A one-dimensional cluster A₃BC with contact forces

The real line holds three bosons A of mass 1, one particle B of mass 5 and one particle C of mass 3. H = Σpᵢ²/2mᵢ + Σgᵢⱼδ(xᵢ − xⱼ) over ten pairs (ħ = 1), where g(AA) = 1, g(AB) = −1, g(AC) = −3 and g(BC) = −2. Is A₃BC stable, and where is the bottom E of its spectrum?

Decimal bounds, including those on the margin of stability, are rounded outwards (lower ones down, upper ones up). Percentages come from the printed bounds.

A pair of reduced mass μ has the cusp exp(−κ|x|), with κ = −μg: κ(AA) = −1 × 1/2 = −1/2, κ(AB) = 1 × 5/6 = 5/6, κ(AC) = 3 × 3/4 = 9/4 and κ(BC) = 2 × 15/8 = 15/4. So AB is bound at −½ × 5/6 × 1 = −5/12, AC is bound at −½ × 9/4 × 3 = −27/8 and BC is bound at −½ × 15/4 × 2 = −15/4.

Hall–Post: the internal kinetic energy is the sum of the pairs' relative ones with weights (mᵢ + mⱼ)/11, and each weight divides that pair's energy. Dropping the AA repulsion leaves E ≥ −3 × (5/12)/(6/11) − 3 × (27/8)/(4/11) − (15/4)/(8/11) = −847/24 ≥ −35.2917.

Barta: E is at least the least Hψ/ψ of any positive ψ. The product ψ of the ten cusps cancels every δ, and decays in each gap at the rate a = Σκ of the pairs spanning it. With vᵢ = −∂ᵢ ln ψ/mᵢ, the ten orderings up to reflection have
ordering | a | v | Hψ/ψ = −Σ½mv² | probability
AAABC | 25/12, 31/6, 37/4, 21/2 | −25/12, −37/12, −49/12, −1/4, 7/2 | −811/24 | 0.0384
AAACB | 25/12, 31/6, 37/4, 25/4 | −25/12, −37/12, −49/12, 1, 5/4 | −62/3 | 0.0645
AABAC | 25/12, 31/6, 97/12, 21/2 | −25/12, −37/12, −7/12, −29/12, 7/2 | −2093/72 | 0.0439
AABCA | 25/12, 31/6, 97/12, 25/12 | −25/12, −37/12, −7/12, 2, 25/12 | −287/18 | 0.2213
AACAB | 25/12, 31/6, 20/3, 25/4 | −25/12, −37/12, −1/2, 5/12, 5/4 | −271/24 | 0.0895
AACBA | 25/12, 31/6, 20/3, 25/12 | −25/12, −37/12, −1/2, 11/12, 25/12 | −833/72 | 0.2684
ABAAC | 25/12, 20/3, 97/12, 21/2 | −25/12, −11/12, −17/12, −29/12, 7/2 | −1913/72 | 0.0340
ABACA | 25/12, 20/3, 97/12, 25/12 | −25/12, −11/12, −17/12, 2, 25/12 | −121/9 | 0.1715
ACAAB | 25/12, 97/12, 20/3, 25/4 | −25/12, −2, 17/12, 5/12, 5/4 | −79/6 | 0.0572
BAAAC | 25/4, 20/3, 97/12, 21/2 | −5/4, −5/12, −17/12, −29/12, 7/2 | −631/24 | 0.0113
The least value, in AAABC, proves E ≥ −811/24 ≥ −33.7917. The probabilities go as 1/Πa, and averaging with their unrounded values gives E ≤ −15.8112.

The v need not be a gradient. Squaring ∂ᵢ + mᵢvᵢ proves E ≥ −max Σ½mv² whenever the separation speeds of two neighbours, before and after their exchange, add up to at least −2g: −2 for AA, 2 for AB, 6 for AC and 4 for BC. The optimum rounds to this, with v reversed and negated in mirror images.
ordering | v | Σ½mv²
AAABC | −1.14, −2.14, −3.14, −0.18, 2.43 | 16.80775
AAACB | −1.61, −2.61, −3.61, 0.11, 1.5 | 16.8613
AABAC | −1.42, −2.42, −0.55, −1.51, 2.71 | 16.84885
AABCA | −2, −3, −0.62, 1.58, 3.36 | 16.8504
AACAB | −2.4, −3.4, −1.02, 1.26, 1.52 | 16.7904
AACBA | −2.5, −3.5, −0.73, 1.07, 2.81 | 16.85965
ABAAC | −1.79, −0.84, −0.71, −1.71, 2.8 | 16.84015
ABACA | −2.34, −1.02, −1.4, 1.83, 3.32 | 16.85335
ACAAB | −3.18, −1.96, 1.66, 0.66, 1.34 | 16.9032
BAAAC | −1.06, −0.01, −1.01, −2.01, 2.77 | 16.8485
In AABCA, for instance, AA has 2 × (−1) = −2, AB has 2.38 − 0.38 = 2 with ABACA, BC has 2.2 + 1.8 = 4 with AACBA and CA has 1.78 + 4.22 = 6 with AABAC. Hence E ≥ −16.9032.

For an upper bound, let the rate in a gap depend freely on the two groups that it separates: a = 2.5 for A–A₂BC, 6.8 for B–A₃C, 9.3 for C–A₃B, 5.4 for A₂–ABC, 7.3 for AB–A₂C, 8.2 for AC–A₂B and 8.6 for BC–A₃.
ordering | probability, rounded to sum to 1 | v | Σ½mv² | contacts Σga
AAABC | 0.0546 | −2.5, −2.9, −3.2, −0.14, 3.1 | 26.91 | 2.5 + 5.4 − 8.6 − 18.6 = −19.3
AAACB | 0.0747 | −2.5, −2.9, −3.2, 0.6, 1.36 | 17.61 | 2.5 + 5.4 − 25.8 − 13.6 = −31.5
AABAC | 0.0572 | −2.5, −2.9, −0.56, −1.1, 3.1 | 23.13 | 2.5 − 5.4 − 8.2 − 27.9 = −39
AABCA | 0.2130 | −2.5, −2.9, −0.56, 1.9, 2.5 | 16.65 | 2.5 − 5.4 − 16.4 − 7.5 = −26.8
AACAB | 0.0880 | −2.5, −2.9, −19/30, 0.5, 1.36 | 12.68 | 2.5 − 16.2 − 21.9 − 6.8 = −42.4
AACBA | 0.2392 | −2.5, −2.9, −19/30, 0.96, 2.5 | 13.36 | 2.5 − 16.2 − 14.6 − 2.5 = −30.8
ABAAC | 0.0423 | −2.5, −0.96, −0.9, −1.1, 3.1 | 20.85 | −2.5 − 7.3 + 8.2 − 27.9 = −29.5
ABACA | 0.1575 | −2.5, −0.96, −0.9, 1.9, 2.5 | 14.37 | −2.5 − 7.3 − 24.6 − 7.5 = −41.9
ACAAB | 0.0579 | −2.5, −1.9, 0.9, 0.5, 1.36 | 13.69 | −7.5 − 24.6 + 7.3 − 6.8 = −31.6
BAAAC | 0.0156 | −1.36, −0.5, −0.9, −1.1, 3.1 | 20.17 | −6.8 + 7.3 + 8.2 − 27.9 = −19.2
The unrounded entries give E ≤ −16.2001, and sums of 3, 8 and 24 such functions, with identical particles told apart and then symmetrized, give −16.3331, −16.4052 and −16.4424 (4.4 s).

Against E ≤ −16.4424, relative gaps are 115% for Hall–Post, 106% for Barta and 2.5% for the unrounded v, whose bound is −16.8472 (30 ms). Dropping the AA repulsion lowers that to −20.608. Uncertified, the optimum's multipliers (and the trial state) give probability 0.203 (0.224) to AACBA, 0.205 (0.212) to AABCA and 0.138 (0.153) to ABACA, the trial state's three likeliest orderings, while ⟨δ⟩ is 1.01 (1.12) for AA, 1.94 (1.99) for AB, 2.41 (2.35) for AC and 4.60 (4.51) for BC.

The same bound on the fragments gives thresholds of at least −13.5570 for A + A₂BC, at least −9.2303 for A₂ + ABC, at least −7.7500 for B + A₃C, at least −6.3217 for AB + A₂C, at least −3.9906 for AC + A₂B, −15/4 for BC + A₃ and at least −0.7264 for C + A₃B. So A₃BC is stable, by at least 2.8854, or about 18% of |E|.